Quantum Max Cut on a polyhedron of 2 triangles and 9 quadrilaterals

On 12 qubits, hᵢⱼ = (1 − SWAPᵢⱼ)/2 projects on a singlet. Bound the top eigenvalue λ of Σ hᵢⱼ over the 21 edges 1–2, 1–6, 1–8, 2–3, 2–5, 3–4, 3–8, 3–9, 4–5, 4–12, 5–6, 5–11, 6–7, 6–11, 7–8, 7–10, 8–9, 9–10, 9–12, 10–11, 11–12.

Bounds are rounded outwards (lower ones down, upper ones up). Percentages come from the printed bounds, and the share of λ that the matching achieves is rounded down.

Any state's score bounds λ from below. A maximum cut, {1,3,5,7,10,12} | {2,4,6,8,9,11}, misses 6–11, 7–10, 8–9, and scores 18/2 as a product state. Singlets on the matching 1–8, 2–5, 3–9, 4–12, 6–11, 7–10 leave 1/4 on the other edges, and score 6 + 15/4 = 9.75.

From above, a star of d edges has Σh ≤ (d+1)/2, so the positive parts of 2⟨h⟩ − 1 form a fractional matching. Its dual, yᵢ + yⱼ ≥ 1 with y = 1/2 on every vertex, gives λ ≤ (21 + 6)/2 = 13.5.

Squares of Hermitian operators are nonnegative, and expand by h² = h and {hᵢⱼ, hᵢₖ} = (hᵢⱼ + hᵢₖ − hⱼₖ)/2. Images are under the 12 symmetries generated by (3 5)(6 8)(9 11), (1 2)(3 6)(4 7)(5 8)(9 11)(10 12) and (1 4 10)(2 12 7)(3 11 8 5 9 6).
  (2 − (h₁,₂ + h₁,₆ + h₁,₈))² = 4 − 2(h₁,₂ + h₁,₆ + h₁,₈) − 0.5(h₂,₆ + h₂,₈ + h₆,₈), weight 65, 6 images
  (6 − 3(h₁,₆ + h₆,₇) − 2(h₅,₆ + h₆,₁₁))² = 36 − 16.5(h₁,₆ + h₆,₇) − 12(h₅,₆ + h₆,₁₁) − 3(h₁,₅ + h₁,₁₁ + h₅,₇ + h₇,₁₁) − 4.5h₁,₇ − 2h₅,₁₁, weight 8, 6 images
  (3 − 2(h₃,₈ + h₃,₉ + h₈,₉))² = 9 − 6(h₃,₈ + h₃,₉ + h₈,₉), weight 9, 2 images
The weighted sum is ≥ 0, with constant 6×65×4 + 6×8×36 + 2×9×9 = 3450. Dropping non-edges, each coefficient of −h should reach 262:
  1–2, 4–12, 7–10: 2×65×2 = 260, short by 2 each
  12 edges like 1–6: 65×2 + 8×16.5 = 262
  3–8, 3–9, 5–6, 5–11, 6–11, 8–9: 2×8×12 + 8×2 + 9×6 = 262
Since h ≤ 1, λ ≤ (3450 + 6)/262 < 13.1909.

Diagonalization certifies 12.31150 ≤ λ ≤ 12.31151. Measured from the lower end, the stars are 9.7% off and these squares 7.1%. At level k of a hierarchy, a semidefinite program finds the best sum of squares of degree-k polynomials in Paulis or swaps:
  Pauli level 1 (10 moments): λ ≤ 18.1421, 47% off
  swap level 1 (162 moments): λ ≤ 12.5497, 1.9% off
  Pauli level 2 (162 moments, 0.2 s): λ ≤ 12.3917, 0.65% off
  swap level 1 plus products of two edges (849 moments, 3 s): λ ≤ 12.31151, <0.001% off

Uncertified ⟨h⟩ at swap level 1 (in brackets, the top eigenstate), for one edge of each symmetry class: 0.60 (0.54) on 1–2, 0.67 (0.68) on 1–6, 0.46 (0.42) on 3–8.

Total spin 6 scores 0. For each lower total spin S, the top eigenvalue, and its bound from swap level 1 with ⟨hS²⟩ = S(S+1)⟨h⟩ imposed:
  S = 5, irrep [11,1], dimension 12 − 1 = 11: x/2 ≈ 3.225, where x² − 8x + 10 = 0; bound 3.396
  S = 4, irrep [10,2], dimension 66 − 12 = 54: 6.087; bound 6.535
  S = 3, irrep [9,3], dimension 220 − 66 = 154: 8.554; bound 8.993
  S = 2, irrep [8,4], dimension 495 − 220 = 275: 10.222; bound 10.783
  S = 1, irrep [7,5], dimension 792 − 495 = 297: 11.499; bound 11.971
  S = 0, irrep [6,6], dimension 924 − 792 = 132: 12.312; bound 12.548
Only S = 0 has a bound reaching λ.

By the printed squares alone, the matching achieves 9.75/13.1909 ≥ 73.9% of λ.